Ising model on the fcc lattice of corners and face centres, with J₁, J₁′, J₂ and Y

The infinite fcc lattice of corners and face centres consists of the integer points (x, y, z) with no odd coordinate (type A) or two (type B), with metric R² = x² + y² + z². Each site has a spin σ = ±1, and H = Σ J σᵢσⱼ + Σ Y σᵢσⱼσₖσₗ, counting each pair once, with couplings labelled by symmetry class. Y acts on every image of the regular tetrahedron (0,0,0), (1,1,0), (1,0,1), (0,1,1) (2 per site).

class | R² | example | pairs per site
1 | 2 | (0,0,0) to (1,1,0), A–B | 3
1′ | 2 | (1,1,0) to (1,0,1), B–B | 3
2 | 4 | (−1,1,0) to (1,1,0), B–B, ends share 2 class-1 neighbours | 3/2

Bound the ground-state energy per site, E₀, for (J₁, J₁′, J₂, Y) = (4, 3, 4, 1), (−10, 1, 6, 3) and (5, 1, 2, −1).

With spatial averages C = ⟨σᵢσⱼ⟩ and U = ⟨σᵢσⱼσₖσₗ⟩, the energy per site is E = 3J₁C₁ + 3J₁′C₁′ + (3/2)J₂C₂ + 2YU. An inequality that holds in every state of a small cluster can be averaged over all the cluster's symmetry images. That makes it a linear constraint on these moments in any configuration, periodic or not. Below, a, b, c, … are the values on a cluster's sites, in order, and brackets give the classes of their pairs. Each step adds a constraint that the last optimum violates, and minimizes E again. The steps were picked from a wider search, with the final certificate known.

For (4, 3, 4, 1), E = 12C₁ + 9C₁′ + 6C₂ + 2U. Term by term, E ≥ −29 at the moments (C₁, C₁′, C₂, U) = (−1, −1, −1, −1).
On the right triangle a (0,0,0), b (−1,1,0), c (1,1,0) [ab, ac in class 1; bc in 2], ⟨(a+b+c)²⟩ = 3 + 4C₁ + 2C₂ ≥ 1, as the sum is odd, so L₁ = 1 + 2C₁ + C₂ ≥ 0. It was −2 at the last optimum; now linear programming gives E ≥ −17 at (−1, −1, 1, −1).
On the equilateral triangle a (1,1,0), b (1,0,1), c (0,1,1) [all pairs in class 1′], (a+b+c)² ≥ 1 gives L₂ = 1 + 3C₁′ ≥ 0. It was −2; now E ≥ −11 at (−1, −1/3, 1, −1).
On the regular tetrahedron a (0,0,0), b (1,1,0), c (1,0,1), d (0,1,1) [ab, ac, ad in 1; bc, bd, cd in 1′; abcd in U], ⟨(1−a)(1−b)(1−c)(1−d) + (1+a)(1+b)(1+c)(1+d)⟩ = 2 + 6C₁ + 6C₁′ + 2U, so L₃ = 1 + 3C₁ + 3C₁′ + U ≥ 0. It was −4; now E ≥ −9 at (0, −1/3, −1, 0).
On (1,−1,0), (1,1,0), (1,0,1) [ac, bc in 1′; ab in 2], (a+b+c)² ≥ 1 gives L₄ = 1 + 2C₁′ + C₂ ≥ 0. It was −2/3; now E ≥ −8 at (0, 0, −1, −1).
The certificate is E + 8 = 3L₁ + 2L₃ + (3/2)L₄ + (3/2)(1 + C₂), in which no term is negative. From above, a search of periodic cells suggests σ = −1 only where x − y + z ≡ 0 mod 4 (8-site cell). Per cell 12 of 24, 12 of 24 and 12 of 12 pairs are antiparallel, which matches the optimum, so E₀ = −8.
Relative to the ordering energy (a uniformly random configuration’s energy minus this one’s), 8, the gap went 263%, 113%, 38%, 13%, 0, and dropping one constraint reopens it to 63% (L₁), 38% (L₃) or 13% (L₄). For general couplings the multipliers are (3J₁ − 6Y)/2 on L₁, 2Y on L₃, (3J₁′ − 6Y)/2 on L₄ and (3J₂ + 12Y − 3J₁ − 3J₁′)/2 on (1 + C₂). Varying J₂ alone, the proof holds for J₂ ≥ 3.

For (−10, 1, 6, 3), E = −30C₁ + 3C₁′ + 9C₂ + 6U. With L₁ to L₄, E ≥ −45 at (1, 0, −1, −1).
On the sites of L₁, (b+c−a)² ≥ 1 gives L₅ = 1 − 2C₁ + C₂ ≥ 0. It was −2; now E ≥ −28 at (1, −1/3, 1, −1).
On (0,0,0), (1,1,0), (1,0,1) [ab, ac in 1; bc in 1′], (b+c−a)² ≥ 1 gives L₆ = 1 − 2C₁ + C₁′ ≥ 0. It was −4/3; now E ≥ −24 at (1, 1, 1, −1).
On the regular tetrahedron a (0,0,0), b (1,1,0), c (1,0,1), d (0,1,1), add these lines, whose means follow the arrows:
  −(ab + ac + ad) → −3C₁
  −(bc + bd + cd) → −3C₁′
  3abcd → 3U
Over 2⁴ states the least sum is −3, so L₇ = 1 − C₁ − C₁′ + U ≥ 0. It was −2; now E ≥ −20 at (1/3, −1/3, −1/3, −1).
On a (1,0,−1), b (1,−1,0), c (0,0,0), d (1,1,0), e (1,0,1) [ac, bc, cd, ce in 1; ab, ad, be, de in 1′; ae, bd in 2], ⟨(a+b−c+d+e)²⟩ = 5 − 8C₁ + 8C₁′ + 4C₂ ≥ 1, so L₈ = 1 − 2C₁ + 2C₁′ + C₂ ≥ 0. It was −2/3; now E ≥ −18 at (1/2, 0, 0, −1/2).
The certificate is E + 18 = 6L₅ + 3L₆ + 6L₇ + 3L₈. Take σ = −1 only at (3,3,0), (0,1,1), (2,1,1), (3,3,2), (1,0,3), (1,2,3), with periods (4,0,0), (0,4,0), (0,0,4) (32-site cell). Per cell 24 of 96, 48 of 96 and 24 of 48 pairs are antiparallel, which matches the optimum, so E₀ = −18.
Relative to the ordering energy, 18, the gap went 150%, 56%, 33%, 11%, 0, and dropping one constraint reopens it to 67% (L₅), 17% (L₆), 33% (L₇) or 11% (L₈). As C₁ = 1/2 − (1/4)L₅ − (1/2)L₆ + (1/4)L₈, any configuration within ε of E₀ has 1/2 − (1/6)ε ≤ C₁ ≤ 1/2 + (1/12)ε.

For (5, 1, 2, −1), E = 15C₁ + 3C₁′ + 3C₂ − 2U. With L₁ to L₈, E ≥ −13 at (−1, 1/3, 1, 1).
On the sites of L₆, (a+b+c)² ≥ 1 gives L₉ = 1 + 2C₁ + C₁′ ≥ 0. It was −2/3; now E ≥ −11 at (−1, 1, 1, 1).
On the sites of L₇, add:
  ab + ac + ad → 3C₁
  −(bc + bd + cd) → −3C₁′
  −3abcd → −3U
Over 2⁴ states the least sum is −3, so L₁₀ = 1 + C₁ − C₁′ − U ≥ 0. It was −2; now E ≥ −9 at (−1/3, −1/3, −1/3, 1).
On the sites of L₈, ⟨(a+b+c+d+e)²⟩ = 5 + 8C₁ + 8C₁′ + 4C₂ ≥ 1, so L₁₁ = 1 + 2C₁ + 2C₁′ + C₂ ≥ 0. It was −2/3; now E ≥ −17/2 at (−1/2, 0, 0, 1/2).
The certificate is E + 17/2 = (9/4)L₁ + (7/2)L₉ + 2L₁₀ + (3/4)L₁₁. Take σ = +1 only at (0,0,0), (2,0,0), (0,2,0), (2,2,0), (3,3,0), (0,1,1), (2,1,1), (0,0,2), (2,0,2), (0,2,2), (2,2,2), (3,3,2), (1,0,3), (1,2,3), with periods (4,0,0), (0,4,0), (0,0,4) (32-site cell). Per cell 72 of 96, 48 of 96 and 24 of 48 pairs are antiparallel, which matches the optimum, so E₀ = −17/2.
Relative to the ordering energy, 17/2, the gap went 53%, 29%, 5.9%, 0, and dropping one constraint reopens it to 53% (L₁), 29% (L₁₀) or 5.9% (L₁₁). Dropping just L₉ costs nothing. The simpler choice of σ = −1 on type A and σ = +1 on type B has moments (−1, 1, 1, −1), so the certificate's nonzero term is L₁₁ = 2, and it lies (3/4)·2 = 3/2 above the lower bound.

The searches whose results were kept took 0.7 s.